A ladder of bounds on the lowest ¹Σ⁺, ³Σ⁺ and ³Π levels of Li₂H⁵⁺ (line with spacings R and 2R, R = 1 bohr)

Two electrons move in the continuum around fixed nuclei: Li(1), Li(2) and H lie on a line in that order, with spacings R and 2R, where R = 1. In atomic units Ĥ = h₁ + h₂ + 1/r₁₂, with h = −∇²/2 − 3/r_Li(1) − 3/r_Li(2) − 1/r_H. Energies omit the nuclear repulsion, 9/1 + 3/2 + 3/3 = 11.5. The point group is C∞v, of whose rotations about the z axis only multiples of 45° are used to sort the states. In each of the sectors ¹Σ⁺ (totally symmetric), ³Σ⁺ and ³Π (transforming like x), the levels are E₀ ≤ E₁ ≤ …, with each multiplet counted once. Enclose E₀.

Bounds are rounded outwards (lower ones and ρ down, upper ones up). Percentage gaps come from the printed numbers.

The simplest bound unites the centres. With the hydrogen-like g_A = −∇²/2 − 7/r_A, h = (3/7)g_Li(1) + (3/7)g_Li(2) + (1/7)g_H, so dropping the repulsion and filling each g's shells gives at least −49 for singlets (1s²) and −30.625 for triplets (1s 2s). The states of h below −1.16 are counted by the eigenvalues above 1 of its Birman–Schwinger kernel. Expanding that in 1950 Sturmians, with a bound on the rest, shows that eigenvalue number 31 is at most 0.972, so there are only 30: 10×σ + 6×π + 3×δ + φ. Gaussian orbitals |i⟩ approximate those, and 3×σ + 2×π more allow for correlation. Bounds on their residuals prove h ≥ Σ eᵢ|i⟩⟨i| − 1.16(1 − P), where P projects on all 37. These are the main ones used below, with their radius about the centre of charge, their mean inverse distance from each kind of centre (which shows where they sit) and their e:

orbital | √⟨r²⟩ | ⟨1/r_Li(1)⟩ | ⟨1/r_Li(2)⟩ | ⟨1/r_H⟩ | e
1σ | 0.720 | 1.99 | 2.17 | 0.42 | −8.615
2σ | 0.872 | 2.22 | 2.05 | 0.42 | −6.740
1π | 1.23 | 0.97 | 1.01 | 0.40 | −3.871
3σ | 1.67 | 0.62 | 0.90 | 0.74 | −3.401
4σ | 1.8 | 0.83 | 0.67 | 0.63 | −2.939
5σ | 1.9 | 0.86 | 0.81 | 0.34 | −2.626
2π | 1.8 | 0.70 | 0.70 | 0.45 | −2.496
3π | 2.6 | 0.51 | 0.55 | 0.34 | −2.016

¹Σ⁺ has 13·14/2 (σ⊗σ) + 8·9/2 (π⊗π) + 3·4/2 (δ⊗δ) + 1·2/2 (φ⊗φ) = 134 configurations. ³Σ⁺ has 13·12/2 (σ⊗σ) + 8·7/2 (π⊗π) + 3·2/2 (δ⊗δ) = 109 configurations. ³Π has 13·8 (σ⊗π) + 8·3 (π⊗δ) + 3·1 (δ⊗φ) = 131 configurations. Without repulsion a configuration has its bare energy, the sum of its e. A state with an electron outside P is only known to lie above −8.615 − 1.16 = −9.775, a ceiling on every bound from these orbitals. Bazley's projection restores part of the repulsion: by Cauchy–Schwarz, 1/r₁₂ is at least the operator that is (Q r₁₂ Q)⁻¹ on a set Q of configurations and 0 elsewhere, so that replacement lowers every level.

Alone in Q, a configuration is lifted by 1/⟨r₁₂⟩, which is less than its true ⟨1/r₁₂⟩, while the others stay at their bare energies. The lowest few are:

sector | configuration | bare | ⟨r₁₂⟩ | bare + 1/⟨r₁₂⟩ | ⟨1/r₁₂⟩
¹Σ⁺ | (1σ)² | −8.615 − 8.615 = −17.230 | 0.8310 | −16.03 | 1.60
¹Σ⁺ | 1σ 2σ | −8.615 − 6.740 = −15.355 | 0.6810 | −13.89 | 2.00
¹Σ⁺ | (2σ)² | −6.740 − 6.740 = −13.480 | 0.9891 | −12.47 | 1.49
¹Σ⁺ | 1σ 3σ | −8.615 − 3.401 = −12.016 | 1.770 | −11.45 | 0.775
³Σ⁺ | 1σ 2σ | −8.615 − 6.740 = −15.355 | 1.163 | −14.50 | 0.968
³Σ⁺ | 1σ 3σ | −8.615 − 3.401 = −12.016 | 1.799 | −11.46 | 0.656
³Σ⁺ | 1σ 4σ | −8.615 − 2.939 = −11.554 | 1.833 | −11.01 | 0.650
³Σ⁺ | 1σ 5σ | −8.615 − 2.626 = −11.241 | 1.741 | −10.67 | 0.708
³Π | 1σ 1π | −8.615 − 3.871 = −12.486 | 1.322 | −11.73 | 0.885
³Π | 1σ 2π | −8.615 − 2.496 = −11.111 | 1.800 | −10.56 | 0.663
³Π | 1σ 3π | −8.615 − 2.016 = −10.631 | 2.474 | −10.23 | 0.502
³Π | 2σ 1π | −6.740 − 3.871 = −10.611 | 1.337 | −9.86 | 0.879

With Q made of all configurations of the lowest orbitals (56 s in all), each sector's first two levels are bounded as follows:

orbitals | size of Q in ¹Σ⁺ | E₀ ≥ | E₁ ≥ | size of Q in ³Σ⁺ | E₀ ≥ | E₁ ≥ | size of Q in ³Π | E₀ ≥ | E₁ ≥
1 | 1 | −16.027 | −15.355 | 0 | −15.355 | −12.016 | 0 | −12.486 | −11.111
2 | 3 | −15.963 | −13.885 | 1 | −14.496 | −12.016 | 0 | −12.486 | −11.111
4 | 4 | −15.954 | −13.885 | 1 | −14.496 | −12.016 | 2 | −11.730 | −11.111
5 | 7 | −15.933 | −13.879 | 3 | −14.483 | −11.554 | 3 | −11.724 | −11.111
7 | 16 | −15.922 | −13.837 | 10 | −14.471 | −11.448 | 5 | −11.720 | −11.111
12 | 25 | −15.916 | −13.823 | 16 | −14.463 | −11.433 | 14 | −11.710 | −10.631
18 | 47 | −15.908 | −13.813 | 34 | −14.462 | −11.427 | 36 | −11.689 | −10.544
30 | 83 | −15.902 | −13.803 | 63 | −14.457 | −11.423 | 81 | −11.683 | −10.532
33 | 101 | −15.878 | −13.752 | 79 | −14.455 | −11.420 | 101 | −11.674 | −10.518
37 | 134 | −15.826 | −13.657 | 109 | −14.418 | −11.406 | 131 | −11.653 | −10.516

For a normalized ψ of K symmetrized correlated Gaussians, λ = ⟨Ĥ⟩ is an upper bound and r = (Ĥ − λ)ψ is the residual. If λ < ρ ≤ E₁, then (Ĥ − E₀)(Ĥ − ρ) ≥ 0, which gives Temple's E₀ ≥ λ − ‖r‖²/(ρ − λ). Even with half its kinetic energy, h is certified to stay above −13.7. So with T the electrons' kinetic energy and any s > 0, Ĥ + c ≥ (T + s)/2 for c = 27.4 + s/2. Dividing the product by Ĥ + c discounts the residual's short wavelengths, and gives the weighted bound E₀ ≥ λ − μ(ρ + c)/(ρ − λ) for a certified μ ≥ 2⟨r|(T + s)⁻¹|r⟩. Both norms are rounded up far enough to cover the rounding of λ.

¹Σ⁺ has ρ = −13.657, s = 5 and c = 29.9:

K | λ | ‖r‖² | μ | Temple's bound | weighted bound | seconds
4 | −15.471 | 39.0 | 0.478 | −37.0 | −19.752 | 0.3
8 | −15.668 | 28.3 | 0.169 | −29.8 | −17.034 | 0.6
16 | −15.729 | 16.0 | 0.0389 | −23.46 | −16.034 | 1.2
32 | −15.7440 | 7.81 | 0.00592 | −19.49 | −15.7901 | 2.7
64 | −15.74611 | 3.02 | 0.000596 | −17.20 | −15.75075 | 6.2
128 | −15.746313 | 1.18 | 4.44×10⁻⁵ | −16.312 | −15.746659 | 18
256 | −15.7463277 | 0.439 | 4.27×10⁻⁶ | −15.957 | −15.7463609 | 61

In the last row ρ − λ = 2.0893277, so the weighted bound subtracts 4.27×10⁻⁶·16.243/2.0893277 ≤ 0.0000332.

³Σ⁺ has ρ = −11.406, s = 5 and c = 29.9:

K | λ | ‖r‖² | μ | Temple's bound | weighted bound | seconds
4 | −14.189 | 42.6 | 0.378 | −29.5 | −16.701 | 0.3
8 | −14.330 | 34.9 | 0.141 | −26.3 | −15.222 | 0.5
16 | −14.382 | 15.6 | 0.0248 | −19.63 | −14.537 | 1.3
32 | −14.3928 | 7.10 | 0.00336 | −16.77 | −14.4137 | 2.8
64 | −14.39413 | 2.93 | 0.000344 | −15.375 | −14.39626 | 7.0
128 | −14.394266 | 1.18 | 2.63×10⁻⁵ | −14.790 | −14.394429 | 19
256 | −14.3942753 | 0.446 | 3.79×10⁻⁶ | −14.544 | −14.3942988 | 64

In the last row ρ − λ = 2.9882753, so the weighted bound subtracts 3.79×10⁻⁶·18.494/2.9882753 ≤ 0.0000235.

³Π has ρ = −10.516, s = 5 and c = 29.9 (its Gaussians also reach ³Φ, which Bazley's bound puts above −9.775):

K | λ | ‖r‖² | μ | Temple's bound | weighted bound | seconds
4 | −11.463 | 21.1 | 0.267 | −33.8 | −16.929 | 0.5
8 | −11.575 | 12.9 | 0.0778 | −23.8 | −13.000 | 1.1
16 | −11.619 | 8.12 | 0.0219 | −18.99 | −12.004 | 2.4
32 | −11.6293 | 4.64 | 0.00401 | −15.80 | −11.6992 | 4.8
64 | −11.6308 | 2.00 | 0.000646 | −13.43 | −11.6421 | 11
128 | −11.63107 | 0.985 | 0.000144 | −12.515 | −11.63358 | 29
256 | −11.631114 | 0.388 | 3.04×10⁻⁵ | −11.980 | −11.631643 | 100

In the last row ρ − λ = 1.115114, so the weighted bound subtracts 3.04×10⁻⁵·19.384/1.115114 ≤ 0.000529.

Here are the lower bounds together. In brackets is each one's gap to the best upper bound, relative to the ionization energy (the ion's ground energy, from a separate trial function, less this level's upper bound: −8.611 + 15.746 = 7.135 for ¹Σ⁺, −8.611 + 14.394 = 5.783 for ³Σ⁺, −8.611 + 11.631 = 3.020 for ³Π).

method | ¹Σ⁺ | ³Σ⁺ | ³Π
united centres | −49 (466%) | −30.625 (281%) | −30.625 (629%)
bare | −17.230 (21%) | −15.355 (17%) | −12.486 (28%)
Bazley, one configuration | −16.027 (3.9%) | −14.496 (1.8%) | −11.730 (3.3%)
Bazley, 37 orbitals | −15.826 (1.1%) | −14.418 (0.41%) | −11.653 (0.72%)
Temple | −15.957 (3.0%) | −14.544 (2.6%) | −11.980 (12%)
weighted | −15.7463609 (0.00047%) | −14.3942988 (0.00041%) | −11.631643 (0.018%)
E₀ ∈ | [−15.7463609, −15.7463277] | [−14.3942988, −14.3942753] | [−11.631643, −11.631114]

³Σ⁺ − ¹Σ⁺ is in [1.3520289, 1.3520856], and the first row whose bound on ³Σ⁺ proves that order is "bare". ³Π − ¹Σ⁺ is in [4.1146847, 4.1152469], and the first row whose bound on ³Π proves that order is "bare". Adding 11.5 for the centres puts ¹Σ⁺ above −4.247, at least 4.753 above separated ground-state Li²⁺ + Li²⁺ + H⁺ (−9/2 − 9/2 = −9). Adding 11.5 for the centres puts ³Σ⁺ above −2.895, at least 6.105 above separated ground-state Li²⁺ + Li²⁺ + H⁺. The lowest triplet is ³Σ⁺, as the same methods give ³Π ≥ −11.631643, ³Δ ≥ −10.272 and at least −9.775 in every other sector. The last trial functions have these means, which are not bounds (Σ runs over the electrons, and equivalent centres are averaged):

state | kinetic energy | r₁₂ | 1/r₁₂ | Σ1/r_Li(1) | Σ1/r_Li(2) | Σ1/r_H
¹Σ⁺ | 8.086 | 0.940 | 1.362 | 3.953 | 4.168 | 0.830
³Σ⁺ | 10.437 | 1.20 | 0.934 | 4.149 | 4.160 | 0.839
³Π | 6.229 | 1.44 | 0.813 | 2.882 | 3.072 | 0.811